Can H₄³⁺ as a piece of the simple cubic lattice hold together at any size?

Nuclei 1–4, each of charge 1, are fixed at (0,1,0), (1,0,0), (1,1,0) and (1,1,1), in units of a. An electron in ℝ³, at distances r₁, …, r₄ from them, has H = −½Δ − 1/r₁ − 1/r₂ − 1/r₃ − 1/r₄ in atomic units. Does its ground energy E(a), plus the nuclear repulsion, ever fall below hydrogen's −0.5? If the charges are multiplied by t, below which t* does some size fall under the scaled atom's −0.5t²?

Bounds are rounded outwards (lower ones down, upper ones up), with coefficients of −1/a² rounded up and sizes after "up to" rounded down. The gap comes from the printed bounds.

The point group C₃v makes the sites within {1,2,4} equivalent. The repulsion is u/a with u = 3/1 + 3/1.41, which with exact distances is between 5.12 and 5.13. So H₄³⁺ can be bound only where B = a(−0.5 − E) exceeds u.

Large a. For any vector field F, ‖∇ψ + Fψ‖² ≥ 0 shows that E is above the least value of W = potential + ½div F − ½F². Take F radial, of size Z(1 − r²/(0.5a)²), within 0.5a of each nucleus Z, and zero elsewhere. There the other charges Z′, at distances xa, attract by at most Φ/a + Gr/a², with Φ = Σ Z′/x and G = Σ Z′/(x(x − 0.5)). So W ≥ −Z²/2 − Φ/a − Gr/a² + (Z²r²/2 − 2Zr)/(0.5a)². Minimizing over r leaves −Z²/2 − Φ/a − (2 + 0.25G/Z)²/(0.5a²). Outside, W is harmonic, and it jumps up on leaving a sphere, so it is no lower. With exact distances and Φ and G rounded up, E is above the least of these:
site 1: Φ = 1/1 + 2/1.41 ≈ 2.42 and G = 1/(1×0.5) + 2/(1.41×0.914) ≈ 3.55, giving −0.5 − 2.42/a − 16.7/a²;
site 3: Φ = 3/1 ≈ 3 and G = 3/(1×0.5) ≈ 6, giving −0.5 − 3/a − 24.5/a².

Small a. E rises with a (Lieb–Simon) from the united atom's −8, so B ≤ u up to a = 5.12/7.5 ≥ 0.68. Birman–Schwinger floors carry that on. They keep 8 shells of Sturmians a site, and overstate the attraction by giving all later shells the next one's strength, 1/9:
E(0.68) ≥ −4.14 covers a ≤ 5.12/3.64, so up to 1.4.
E(1.4) ≥ −2.69 covers a ≤ 5.12/2.19, so up to 2.3.
E(2.3) ≥ −1.91 covers a ≤ 5.12/1.41, so up to 3.6.
E(3.6) ≥ −1.4 covers a ≤ 5.12/0.9, so up to 5.6.
E(5.6) ≥ −1.08 covers a ≤ 5.12/0.58, so up to 8.8.
E(8.8) ≥ −0.922 covers a ≤ 5.12/0.422, so up to 12.
From 12 on, the large-a formula gives B ≤ 5.05 ≤ 5.12. So no size of this H₄³⁺ is bound. With 1, 2, 3, 4 and 6 shells the steps only get to 1.8, 3.3, 4.9, 6.4 and 9.6. It takes 6 steps with 8 shells (0.4 s) and 6 steps with 12 shells (2.1 s).

Charges times t, at size a/t, have t² times the energy and t³ times the repulsion, so t* = sup B/u. (Below it the cluster beats one atom and bare nuclei, though it may still break up in other ways.) The floors below use 15 shells, or where starred Neumann bracketing with a sphere around each nucleus. Between rows E rises, and a²E lies above its chord, being a minimum of functions linear in a. That gives a ceiling on B throughout the stretch from the row before. The last column, from Gaussians, is uncertified.
a | E ≥ | B ≤ | B ≤, throughout | B ≈
0.5 | −4.814 | 2.16 | 2.41 | 2.16
1 | −3.319 | 2.82 | 2.82 | 2.82
1.5 | −2.560 | 3.09 | 3.09 | 3.09
2 | −2.102 | 3.21 | 3.21 | 3.20
2.5 | −1.795 | 3.24 | 3.25 | 3.23
3 | −1.577 | 3.24 | 3.25 | 3.23
4 | −1.292 | 3.17 | 3.25 | 3.16
5 | −1.122 | 3.11 | 3.18 | 3.09
6 | −1.013 | 3.08 | 3.12 | 3.04
8 | −0.8877 | 3.11 | 3.17 | 3.01
10 | −0.8182 | 3.19 | 3.21 | 3.01
12 | −0.7754 | 3.31 | 3.32 | 3.00
15 | −0.7381 | 3.58 | 3.58 | 3.00
20 | −0.7071* | 4.15 | 4.16 | 3.00
25 | −0.6571* | 3.93 | 4.19 | 3.00
Beyond 25, the large-a formula gives B ≤ 3.98. At a = 2.5 a Sturmian trial function has E ≤ −1.792, so B reaches 3.23. The ceiling 4.19 comes from 20 ≤ a ≤ 25, where B is really about 3.00, so most of the slack there is in the floors. So 3.23/5.13 ≤ t* ≤ 4.19/5.12, or t* is in [0.629, 0.819], a gap of 30% of the lower end.